Bounds on Li₂He⁶⁺ (isosceles triangle with apex angle 120°, R = 1.5 bohr) carried over from other molecules

Two electrons move in the continuum around fixed nuclei: Li(1) and Li(2) are each a distance R from He, at an angle of 120°, where R = 1.5. In atomic units Ĥ = h₁ + h₂ + 1/r₁₂, with h = −∇²/2 − 3/r_Li(1) − 2/r_He − 3/r_Li(2). Energies omit the nuclear repulsion, 2·6/1.5 + 9/2.598 ≈ 11.464. The point group is C2v, with Li(1) at (0, 1.30, −0.19), He at (0, 0, 0.56) and Li(2) at (0, −1.30, −0.19). How well do certified results for other charges and sizes bound the energy E of its lowest singlet and triplet, with no new integral?

Bounds are rounded outwards (lower ones down, upper ones up), with L/κ and its weighted sum rounded down and the cost of missing charge up. Percentages come from the printed numbers.

Let another molecule have the certified lower bound L, and fit on some of these centres when enlarged κ times. Scaling gives κT − ΣZ/r + 1/r₁₂ ≥ L/κ with its charges Z, where T is the kinetic energy. Averaging over equivalent placings shares those charges out. From a library of solved molecules of comparable charge and size, a linear program picks some, with weights w that use no more repulsion than Ĥ has (Σw ≤ 1), and leave a share t = 1 − Σwκ ≥ 0 of T. If charges totalling z are missing once w is rounded down, they and tT are bounded like a hydrogenic atom, which costs z²/t for singlets and 5z²/(8t) for triplets. Then E is at least Σ wL/κ less that cost. Each row names a molecule, its charges and the centres that it is put on, and κ is the first two centres' distance here over that in the molecule (rounded up if irrational).

singlets of diatomics | L | κ | Z at Li(1) | Z at He | L/κ | w
Li₂⁴⁺ (3, 3) on Li(1), He | −11.539 | 1.5/2 = 0.75 | 1.5 | 3 | −15.386 | 0.532
B₂⁸⁺ (5, 5) on Li(1), He | −32.327 | 1.5/1.25 = 1.2 | 2.5 | 5 | −26.940 | 0.002
B₂⁸⁺ (5, 5) on Li(1), Li(2) | −29.508 | 2.598076/2 ≈ 1.29904 | 5 | 0 | −22.716 | 0.4
C₂¹⁰⁺ (6, 6) on Li(1), He | −44.857 | 1.5/1.25 = 1.2 | 3 | 6 | −37.381 | 0.064
weighted sum |  | 0.997816 | 2.995 | 1.99 | −19.7181 | 0.998

With z = 2·0.005 + 0.01 and t = 0.002184, E ≥ −19.7181 − 0.1832 = −19.9013.

singlets of up to three centres | L | κ | Z at Li(1) | Z at He | L/κ | w
He₂H³⁺ (2, 1, 2) on Li(1), He, Li(2) | −5.510 | 1.5/2.5 = 0.6 | 2 | 1 | −9.184 | 0.142
He₃⁴⁺ (2, 2, 2) on Li(1), He, Li(2) | −7.411 | 1.5/2 = 0.75 | 2 | 2 | −9.882 | 0.286
Be₂Li⁹⁺ (4, 3, 4) on Li(1), He, Li(2) | −24.262 | 1.5/1.25 = 1.2 | 4 | 3 | −20.219 | 0.428
Li₂⁴⁺ (3, 3) on Li(1), Li(2) | −11.539 | 2.598076/2 ≈ 1.29904 | 3 | 0 | −8.883 | 0.143
weighted sum |  | 0.99906272 | 2.997 | 1.998 | −14.0544 | 0.999

With z = 2·0.003 + 0.002 and t = 0.00093728, E ≥ −14.0544 − 0.0683 = −14.1227. From above, the library's best singlet trial function for this shape, that of Be₂Li⁹⁺ (4, 3, 4) on Li(1), He, Li(2), with κ = 1.2, has T ≤ 14.872, 1/r₁₂ ≤ 0.529 and Σ1/r ≥ 4.252 at Li(1)/Li(2) and 1.880 at He, so E ≤ 14.872/1.2² + (0.529 − 6·4.252 − 2·1.880)/1.2 ≤ −13.624.

triplets of diatomics | L | κ | Z at Li(1) | Z at He | L/κ | w
Li₂⁴⁺ (3, 3) on Li(1), He | −11.508 | 1.5/2 = 0.75 | 1.5 | 3 | −15.344 | 0.42
BeLi⁵⁺ (4, 3) on He, Li(1) | −15.518 | 1.5/2 = 0.75 | 1.5 | 4 | −20.691 | 0.077
BBe⁷⁺ (5, 4) on He, Li(1) | −25.865 | 1.5/1.5 = 1 | 2 | 5 | −25.865 | 0.085
B₂⁸⁺ (5, 5) on Li(1), Li(2) | −29.508 | 2.598076/2 ≈ 1.29904 | 5 | 0 | −22.716 | 0.416
weighted sum |  | 0.99815064 | 2.9955 | 1.993 | −19.6861 | 0.998

With z = 2·0.0045 + 0.007 and t = 0.00184936, E ≥ −19.6861 − 0.0866 = −19.7727.

triplets of up to three centres | L | κ | Z at Li(1) | Z at He | L/κ | w
He₂H³⁺ (2, 1, 2) on Li(1), He, Li(2) | −5.509 | 1.5/2.5 = 0.6 | 2 | 1 | −9.182 | 0.111
He₃⁴⁺ (2, 2, 2) on Li(1), He, Li(2) | −7.241 | 1.5/2 = 0.75 | 2 | 2 | −9.655 | 0.486
Be₂Li⁹⁺ (4, 3, 4) on Li(1), He, Li(2) | −24.239 | 1.5/1.25 = 1.2 | 4 | 3 | −20.200 | 0.305
C₂¹⁰⁺ (6, 6) on Li(1), Li(2) | −44.837 | 2.598076/1.25 ≈ 2.07847 | 6 | 0 | −21.573 | 0.097
weighted sum |  | 0.99871159 | 2.996 | 1.998 | −13.9652 | 0.999

With z = 2·0.004 + 0.002 and t = 0.00128841, E ≥ −13.9652 − 0.0486 = −14.0138. From above, the library's best triplet trial function for this shape, that of Be₂Li⁹⁺ (4, 3, 4) on Li(1), He, Li(2), with κ = 1.2, has T ≤ 15.166, 1/r₁₂ ≤ 0.506 and Σ1/r ≥ 4.304 at Li(1)/Li(2) and 1.824 at He, so E ≤ 15.166/1.2² + (0.506 − 6·4.304 − 2·1.824)/1.2 ≤ −13.606.

Solving this system directly shows the losses. In brackets is each bound's distance from the direct upper bound, relative to the ionization energy (the ion's ground energy, from a separate trial function, less this level's upper bound: −7.144 + 13.735 = 6.591 for ¹A₁, −7.144 + 13.716 = 6.572 for ³B₂):

spin | direct enclosure | direct, without electron repulsion | carried lower bounds | carried upper bound
singlet | [−13.7352409, −13.7351936] | −14.296 (8.5%) | −19.9013 (94%), −14.1227 (5.9%) | −13.624 (1.7%)
triplet | [−13.7167927, −13.7167740] | −14.152 (6.6%) | −19.7727 (92%), −14.0138 (4.5%) | −13.606 (1.7%)